Bounding an observable with 2-RDM conditions: 8 electrons in 6 orbitals of nitrous oxide with its N1–N2–O angle at 105°

Nitrous oxide (N₂O, SMILES [N-]=[N+]=O, with its heavy atoms numbered from the left), with its N1–N2–O angle set to 105°. It lies in the xy plane. Bond lengths in Å: N1–N2 1.11; N2–O 1.15. We keep 8 electrons in 6 delocalized RHF/cc-pVDZ orbitals, named by their main parts, and freeze the other 14. Filled in the mean field: 1 = sp(N1), 2 = πz(N1–N2) + πz(N2–O), 3 = p(O), 4 = πz(N1–N2) − πz(N2–O). Empty: 5 = p(N1), 6 = πz*(N1–N2–O).

H = Σ h_pq E_pq + ½ Σ (pq|rs)(E_pq E_rs − δ_qr E_ps), where E_pq = a_p†a_q + b_p†b_q, and a and b annihilate up and down electrons. Our bounds are for this finite model, defined by these rounded integrals, with h_pq = h_qp, (pq|rs) = (qp|rs) = (rs|pq) and all others zero. Repulsion integrals under 4 were replaced by their mean field. All energies are in millihartree.
h11 = −3735, h22 = −3758, h33 = −3714, h44 = −3609, h55 = −3545, h66 = −3193, h13 = −2, h15 = −96, h24 = 42, h26 = −153, h35 = 27, h46 = 38
(11|11) = 784, (11|22) = 418, (11|33) = 269, (11|44) = 425, (11|55) = 639, (11|66) = 416, (22|22) = 518, (22|33) = 438, (22|44) = 469, (22|55) = 466, (22|66) = 528, (33|33) = 755, (33|44) = 521, (33|55) = 342, (33|66) = 438, (44|44) = 524, (44|55) = 448, (44|66) = 460, (55|55) = 670, (55|66) = 465, (66|66) = 576
(12|12) = 27, (13|13) = 4, (14|14) = 43, (15|15) = 98, (16|16) = 34, (23|23) = 11, (24|24) = 142, (25|25) = 13, (26|26) = 125, (34|34) = 22, (35|35) = 30, (36|36) = 9, (45|45) = 15, (46|46) = 109, (56|56) = 14
(11|13) = −17, (11|24) = 152, (11|26) = 77, (11|35) = 61, (11|46) = 140, (22|15) = 11, (22|24) = 12, (22|26) = −42, (22|46) = 7, (33|13) = 14, (33|15) = 24, (33|24) = −151, (33|26) = 41, (33|35) = −88, (33|46) = −134, (44|15) = 11, (44|24) = −36, (44|26) = 57, (44|35) = −22, (44|46) = −35, (55|13) = −10, (55|15) = 6, (55|24) = 116, (55|26) = 37, (55|35) = 54, (55|46) = 101, (66|15) = 7, (66|24) = 4, (66|26) = −80
(12|14) = 33, (12|16) = 28, (12|34) = −4, (13|15) = 16, (13|24) = −10, (13|35) = −5, (13|46) = −9, (14|16) = 38, (14|34) = −4, (15|24) = −9, (15|26) = 4, (15|35) = −6, (15|46) = −6, (16|34) = −4, (23|34) = −14, (23|36) = 9, (23|45) = 5, (24|26) = 6, (24|35) = 52, (24|46) = 117, (25|34) = 4, (25|45) = 10, (25|56) = 8, (26|35) = −5, (34|36) = −12, (34|56) = 4, (35|46) = 46, (36|45) = 4, (45|56) = 11

We want two-sided bounds on A = d3, the probability that p(O) is doubly occupied, in the lowest singlet. Which conditions matter for it? The variational 2-RDM (two-electron reduced density matrix) lower bound, or bootstrap, is a semidefinite program. Its unknowns are the one- and two-body moments (expectation values), and it minimizes ⟨H⟩ under conditions that the true state meets. The moments that it finds, the minimizer, need not be those of any state. They can be taken real, and averaged over spin rotations and the changes of orbitals' signs that leave H unchanged. We start with the sum rules ⟨N⟩ = 8, ⟨E_pq N⟩ = 8⟨E_pq⟩ and ⟨S²⟩ = 0, and with ⟨O†O⟩ ≥ 0 for every O that removes two electrons (the P condition), adds two (Q) or moves one (G). To bound A, we minimize ⟨A⟩ or ⟨−A⟩ instead, with the ceiling ⟨H⟩ ≤ −17439.34, which is just above the energy of the trial state. At each step we try further conditions, going on to larger ones, up to a limit, if none gains much. We shortlist them by their results, and from that list keep the cheapest that narrows the range at least half as much as the best. Tables also give the gain in the energy bound.

For orbital 1, say, α1 = a1†a1, β1 = b1†b1, α1′ = 1 − α1, n1 = E11, m1 = 2 − n1, S1 is its spin, and z1, s1 and d1 project on zero, single and double occupation. A configuration lists the number of electrons in each orbital. We compare with a trial state, here the lowest singlet eigenvector, at −17439.344. Its main configurations, with their weights rounded down, are 222200 92.0%, 221111 2.4%, 221210 1.7%, 222002 1.0%, 022220 0.96%, 202202 0.79%. Numbers are computed in floating point unless they are called proved. Proved bounds are rounded outwards. Unproved energies and gains can be off by 1 in their last digit, as we round them so that they add up. Working uses the printed numbers, an expectation value given without working uses the unrounded moments, and a 0 may be a small number rounded.

The trial state has ⟨A⟩ = 0.9529. Adding λA to H, made Hermitian, would change its energy by λ⟨A⟩ − ½χλ² to second order, with χ = 0.435 per hartree. So actual states with a small extra energy g can shift ⟨A⟩ by about √(2χg). P, Q and G bound the energy by −17445.472, which is g = 6.132 below the ceiling, and that suggests a range of ±0.0730. Diagonalizing H + λA for all λ shows that actual singlet states within that g shift it by −0.1021 and +0.0435 at most.

Step 1. The range is 0.8432 to 0.9923, a width of 0.1491. We always look at the end that is further from the trial state's value. Here that is the lower end, the minimizer of ⟨A⟩. We show a few of the moments, rounded, in units of 10⁻⁴. We mostly pick ones that differ a lot from the trial state's, or that A or a test below depends on.
moment | meaning | trial state | minimizer
d3 | p(O) doubly occupied | 9529 | 8432
n5 | electrons in p(N1) | 726 | 1988
m2m4 | holes in orbital 2 times holes in orbital 4 | 18 | 326
m4n6 | holes in orbital 4 times electrons in πz*(N1–N2–O) | 721 | 1292
S3·S5 | spin correlation of p(O) and p(N1) | −329 | −1085
E53 | an electron from p(O) to p(N1) | 1676 | 3315
E64 | an electron from orbital 4 to πz*(N1–N2–O) | −442 | −1503
Against the trial state, the minimizer changes the terms of H that move no electrons by +71.85. Among the others, it saves most on moving an electron from orbital 4 to πz*(N1–N2–O) (−36.85), then two electrons from p(O) and orbital 4 to p(N1) and πz*(N1–N2–O) (−12.32).
With K = n5 + n6 electrons excited, ⟨K(K − 1)⟩/⟨K⟩ would be 1 for double excitations alone. It is 0.94 in the trial state and 1.10 in the minimizer, whose excitations come in larger bunches.

In the first two steps we search separately for broken equations ⟨[H, E_pq]⟩ = 0, and may reserve a numbered test for one of them, even if other kinds of test promise more. To find the other numbered tests, we scan thousands of simple inequalities at the minimizer, and pick a few that it breaks, favouring short ones with a large estimated gain.

(1) An eigenstate's energy doesn't change to first order when p(N1) is rotated into p(O), so ⟨[H, E35]⟩ = 0. We write out the commutator's largest terms, with the moments as plain numbers, and add the others last.
⟨[H, E35]⟩ = ⟨−377 E53 − 235 E53E64 + 284 S3·S5 − 176 E64 − 142 E53² − 353 E53m3 − 235 E64E35 + …⟩ = −377(0.3315) − 235(−0.4261) + 284(−0.1085) − 176(−0.1503) − 142(−0.126) − 353(−0.0411) − 235(0.0604) + (−25.68) ≈ −36.68, which is impossible.

Erdahl's T2 condition is ⟨O†O + OO†⟩ ≥ 0 for any sum O of products of a creator followed by two annihilators. The three-body terms cancel.
(2) This tests the amplitude for moving a pair from orbital 2 to πz*(N1–N2–O) with the T2 operators u = b2†a4a6 and v = b6†a2a4, writing (u,v) for ⟨u†v + vu†⟩.
(u,u) = ⟨β2′α4α6 + β2α4′α6′⟩ = ⟨α4′ − β2′α4′ + β2′α6 − α4′α6⟩ = 489 − 77 + 156 − 488 = 80
(v,v) = ⟨α2α4β6′ + α2′α4′β6⟩ = ⟨1 − α2′ − α4′ − β6 + α2′α4′ + α2′β6 + α4′β6⟩ = 10000 − 181 − 489 − 585 + 86 + 156 + 158 = 9145
(u,v) = ⟨a6†b6†b2a2⟩ = −1116
For O = 8u + v, (O,O) = 64(80) + 9145 + 16(−1116) = −3591, which is impossible. The trial state gives 1222.

(3) An orbital that is empty or doubly occupied acts as a spin ½ (Anderson's pseudospin), which adding a pair flips. W = ¼[(n2 − 1)(n4 − 1) + (E24² + E42²)] is a product of the pseudospins of orbitals 2 and 4. It is ¼ or −¾ if neither is singly occupied, and otherwise 0. So W ≤ ¼(1 − s4).
⟨¼(1 − s4) − W⟩ = ⟨¼ m2 + ½ z4 − ¼ m2m4 − ½ E42²⟩ = ¼(361) + ½(118) − ¼(326) − ½(203) ≈ −34, which is impossible. The trial state gives 18.9.

T2′ extends T2 by letting each of its two squares add its own single annihilators, on any of the same orbitals, to O. Braces limit O to some orbitals. Three sets in braces give the orbitals for each of O's three factors. Doublet or quartet limits O to that spin. We can ask that a few orbitals have a positive reduced density matrix, with only the electron numbers and spins that the other orbitals can complete. Its higher moments are new unknowns, shared with any other condition on those orbitals. The Brillouin conditions are ⟨[H, E_pq]⟩ = 0, which holds in any eigenstate.
A condition's cost is its number of Lagrange multipliers: one for an equation or inequality, and r(r + 1)/2 for each spin block with r rows, which makes 2034 for P, Q and G.
To search for good orbitals for a type of condition, we estimate the gains of many choices for the end that we look at, solve with up to three of the most promising, and list the best for that end. Other candidates may just take the orbitals of a numbered test. In all we solve with 17 conditions, and list 9.
condition | cost | energy gain | least ⟨A⟩ | greatest ⟨A⟩ | width
(1) alone | 1 | 0.000 | 0.8551 | 0.9915 | 0.1364
density matrix of {2,4} | 15 | 0.466 | 0.8478 | 0.9920 | 0.1442
Brillouin conditions | 15 | 0.000 | 0.8588 | 0.9910 | 0.1322
quartet T2 on {2,4,6} | 45 | 1.119 | 0.8530 | 0.9898 | 0.1368
density matrix of {2,4,6} | 91 | 2.226 | 0.8629 | 0.9859 | 0.1230
T2 on {2,4,6}†{6}{2,4} | 99 | 0.936 | 0.8512 | 0.9906 | 0.1394
T2′ on {2,6}†{4}{2,6} | 115 | 0.641 | 0.8505 | 0.9918 | 0.1413
(2) for every choice of orbitals | 120 | 0.306 | 0.8485 | 0.9923 | 0.1438
quartet T2 on {2,3,5,6}†{2,5,6}{4,5,6} | 300 | 1.773 | 0.8646 | 0.9892 | 0.1246
The Brillouin conditions close 0% of the energy gap, and 11% of the range. We keep the Brillouin conditions.

Step 2. We look at the lower end, the minimizer of ⟨A⟩. The unit is now 10⁻⁵.
moment | meaning | trial state | minimizer
d3 | p(O) doubly occupied | 95290 | 85885
m1 | holes in sp(N1) | 2082 | 1917
n5 | electrons in p(N1) | 7260 | 18798
S4·S6 | spin correlation of orbital 4 and πz*(N1–N2–O) | −1873 | −5014
E64 | an electron from orbital 4 to πz*(N1–N2–O) | −4423 | −12404
⟨K(K − 1)⟩/⟨K⟩ is 1.20, against 0.94 in the trial state.

(4) X = α1′ + α3′ − β1′ takes integer values, so X(X − 1) ≥ 0.
⟨½X(X − 1)⟩ = ⟨β1′ − α1′β1′ + α1′α3′ − β1′α3′⟩ = 959 − 909 + 26 − 111 = −35, which is impossible. The trial state gives 8.9.

(5) W = 5 S4·S6 − 3 S3·S6 vanishes unless πz*(N1–N2–O) has an unpaired electron. If only orbital 4 has one too, W ≥ −15/4, and if only 3 has, W ≥ −¾. If both have, W is ½ in the quartet and −4 or 3 in the doublets. So W ≥ −4 s6.
⟨4 s6 + 5 S4·S6 − 3 S3·S6⟩ = 4(6784) + 5(−5014) − 3(1186) = −1492, which is impossible. The trial state gives 1015.

T1 is like T2, but for products of three annihilators. A triangle inequality says that the probabilities of an occupation pattern on three spin orbitals and of its opposite have a nonnegative sum.
We solve with 9 conditions, and list 7.
condition | cost | energy gain | least ⟨A⟩ | greatest ⟨A⟩ | width
(4) alone | 1 | 0.000 | 0.8590 | 0.9910 | 0.1320
density matrix of {1,3} | 15 | 0.000 | 0.8590 | 0.9910 | 0.1320
density matrix of {3,4,6} | 91 | 0.341 | 0.8621 | 0.9907 | 0.1286
T2 on {2,4,6}†{2,6}{2,4,6} | 345 | 1.719 | 0.8705 | 0.9863 | 0.1158
all triangle inequalities | 440 | 0.007 | 0.8590 | 0.9910 | 0.1320
density matrix of {2,3,4,6} | 507 | 3.645 | 0.8909 | 0.9807 | 0.0898
T1 on {4,5,6}{2,4,5,6}{3,4,5,6} | 583 | 1.358 | 0.8722 | 0.9877 | 0.1155
We keep the density matrix of {2,3,4,6}.

Step 3. We look at the lower end, the minimizer of ⟨A⟩.
moment | meaning | trial state | minimizer
d3 | p(O) doubly occupied | 95290 | 89091
z1 | sp(N1) empty | 1020 | 1072
S3·S5 | spin correlation of p(O) and p(N1) | −3291 | −7405
E64 | an electron from orbital 4 to πz*(N1–N2–O) | −4423 | −10299
E64E15 | electrons from orbital 4 to πz*(N1–N2–O) and from p(N1) to sp(N1) | −702 | −1591

(6) This tests the amplitude for moving two electrons from orbital 4 and p(N1) to sp(N1) and πz*(N1–N2–O) with the T2 operators u = b1†a1a4, v = b1†a1a6 and w = b5†a1a6.
(u,u) = ⟨α1β1′α4 + α1′β1α4′⟩ = ⟨β1′ − α1′β1′ + α1′α4′ − β1′α4′⟩ = 1116 − 1072 + 51 − 62 = 33
(v,v) = ⟨α1β1′α6 + α1′β1α6′⟩ = ⟨α1′ − α1′β1′ − α1′α6 + β1′α6⟩ = 1116 − 1072 − 436 + 458 = 66
(w,w) = ⟨α1β5′α6 + α1′β5α6′⟩ = ⟨α6 + α1′β5 − α1′α6 − β5α6⟩ = 5153 + 1107 − 436 − 2423 = 3401
(u,v) = ⟨−a6†a4α1′ + a6†a4β1′⟩ = −79 + 112 = 33
(u,w) = ⟨−a6†b1†b5a4⟩ = 423
(v,w) = ⟨b5†b1α1′ − b5†b1α6⟩ = −65 − 193 = −258
For O = 6u − 4v − w, (O,O) = 36(33) + 16(66) + 3401 − 48(33) − 12(423) + 8(−258) = −3079, which is impossible. The trial state gives 1870.

(7) W = 2 S1·S3 + S1·S4 vanishes unless sp(N1) has an unpaired electron. If only orbital 3 has one too, W ≥ −3/2, and if only 4 has, W ≥ −¾. If both have, W is ¾ in the quartet and −¾ ± ½√3 in the doublets. So, rounding down, W ≥ −(13/8) s1.
⟨(13/8) s1 + 2 S1·S3 + S1·S4⟩ = (13/8)(89) + 2(−87) + (−16) ≈ −45, which is impossible. The trial state gives 34.

We solve with 12 conditions, and list 7.
condition | cost | energy gain | least ⟨A⟩ | greatest ⟨A⟩ | width
(6) alone | 1 | 0.038 | 0.8915 | 0.9806 | 0.0891
density matrix of {1,3,4} | 91 | 0.053 | 0.8916 | 0.9805 | 0.0889
quartet T1 | 210 | 0.000 | 0.8909 | 0.9807 | 0.0898
all triangle inequalities | 440 | 0.002 | 0.8910 | 0.9807 | 0.0897
density matrix of {3,4,5,6} | 507 | 0.788 | 0.9077 | 0.9788 | 0.0711
T2 on {1,3,5}†{4,6}{1,3,5} | 837 | 0.284 | 0.8964 | 0.9798 | 0.0834
T1 on {1,2,4,5,6} | 875 | 0.127 | 0.8924 | 0.9797 | 0.0873
We keep the density matrix of {3,4,5,6}.

Step 4. We look at the lower end, the minimizer of ⟨A⟩. The unit is now 10⁻⁴.
moment | meaning | trial state | minimizer
d3 | p(O) doubly occupied | 9529 | 9077
m3 | holes in p(O) | 495 | 984
S3·S5 | spin correlation of p(O) and p(N1) | −329 | −627
E64 | an electron from orbital 4 to πz*(N1–N2–O) | −442 | −898
E53E64 | electrons from p(O) to p(N1) and from orbital 4 to πz*(N1–N2–O) | −2914 | −3733

The stability condition is ⟨[O†, [H, O]]⟩ ≥ 0 for every combination O of the E_pq, which keeps N and S and so can't lower the energy.
We solve with 14 conditions, and list 9.
condition | cost | energy gain | least ⟨A⟩ | greatest ⟨A⟩ | width
quartet T1 | 210 | 0.000 | 0.9077 | 0.9788 | 0.0711
density matrices of {1,2,3}, {1,2,6} and {1,3,5} | 273 | 0.230 | 0.9105 | 0.9770 | 0.0665
density matrices of {1,2,3}, {1,2,6}, {1,3,4} and {1,3,5} | 364 | 0.237 | 0.9106 | 0.9770 | 0.0664
T2 on {1,3}†{1,5}{2,4,6} | 378 | 0.199 | 0.9109 | 0.9776 | 0.0667
stability condition | 666 | 0.000 | 0.9077 | 0.9788 | 0.0711
T1 on {1,2,4,5,6} | 875 | 0.224 | 0.9108 | 0.9771 | 0.0663
all of T1 | 2695 | 0.378 | 0.9133 | 0.9760 | 0.0627
T2 on {1,2,3,4,5}†{1,2}{1,4,5,6} | 3480 | 0.388 | 0.9136 | 0.9760 | 0.0624
T2′ on {1,2,5,6}†{2,5,6}{1,2,3,4,5,6} | 8436 | 0.635 | 0.9177 | 0.9741 | 0.0564
We keep all of T1.

Step 5. We look at the lower end, the minimizer of ⟨A⟩.
moment | meaning | trial state | minimizer
d3 | p(O) doubly occupied | 9529 | 9133
m3 | holes in p(O) | 495 | 922
S3·S5 | spin correlation of p(O) and p(N1) | −329 | −590
E64 | an electron from orbital 4 to πz*(N1–N2–O) | −442 | −831
E64E15 | electrons from orbital 4 to πz*(N1–N2–O) and from p(N1) to sp(N1) | −70 | −164

(8) This tests the amplitude for moving two electrons from orbital 4 and p(N1) to sp(N1) and πz*(N1–N2–O) with the T2 operators u = b1†a1b6, v = b1†b4a5 and w = b1†b2a5.
(u,u) = ⟨α1β1′β6 + α1′β1β6′⟩ = ⟨α1′ − α1′β1′ − α1′β6 + β1′β6⟩ = 109 − 105 − 23 + 22 = 3
(v,v) = ⟨β1′β4α5 + β1β4′α5′⟩ = ⟨β4′ − β1′β4′ + β1′α5 − β4′α5⟩ = 344 − 5 + 107 − 150 = 296
(w,w) = ⟨β1′β2α5 + β1β2′α5′⟩ = ⟨β2′ − β1′β2′ + β1′α5 − β2′α5⟩ = 126 − 13 + 107 − 31 = 189
(u,v) = ⟨−a1†b6†b4a5⟩ = 47
(u,w) = ⟨−a1†b6†b2a5⟩ = −15
(v,w) = ⟨−b4†b2 + b4†b2β1′ + b4†b2α5⟩ = −(−57) + 4 + (−29) = 32
For O = 13u − 2v + w, (O,O) = 169(3) + 4(296) + 189 − 52(47) + 26(−15) − 4(32) = −1082, which is impossible. The trial state gives 535.

We solve with 13 conditions, and list 8.
condition | cost | energy gain | least ⟨A⟩ | greatest ⟨A⟩ | width
(8) alone | 1 | 0.022 | 0.9139 | 0.9760 | 0.0621
T2 on {1}†{5,6}{1,2,4} | 99 | 0.027 | 0.9140 | 0.9759 | 0.0619
density matrices of {1,2,3}, {1,3,4}, {1,3,5} and {1,3,6} | 364 | 0.038 | 0.9141 | 0.9758 | 0.0617
density matrix of {1,2,5,6} | 507 | 0.509 | 0.9229 | 0.9718 | 0.0489
T2 on {1,5}†{1,2,3,4}{1,2,5,6} | 1947 | 0.143 | 0.9163 | 0.9751 | 0.0588
quartet T2 | 4095 | 0.409 | 0.9209 | 0.9725 | 0.0516
T2′ on {1,2,3}†{1,5,6}{1,2,3,4,5} | 4761 | 0.392 | 0.9206 | 0.9730 | 0.0524
T2 on {1,3,4,6}†{1,2,5}{1,3,4,6} | 5268 | 0.206 | 0.9179 | 0.9749 | 0.0570
We keep the density matrix of {1,2,5,6}.

For comparison, we add whole conditions to P, Q and G in place of ours.
condition | cost | energy gap | width | width with the Brillouin conditions too
all of T1 | 2695 | 3.574 | 0.1141 | 0.1017
all of T2′ | 30201 | 0.091 | 0.0183 | 0.0163

For the conditions that we kept, the Lagrange multipliers write A and −A as constants plus terms with nonnegative expectation values (sum-of-squares certificates, too long to print). Rounding them and the trial state, checking in exact arithmetic and rounding the result outwards proves 0.9229 ≤ ⟨A⟩ ≤ 0.9718.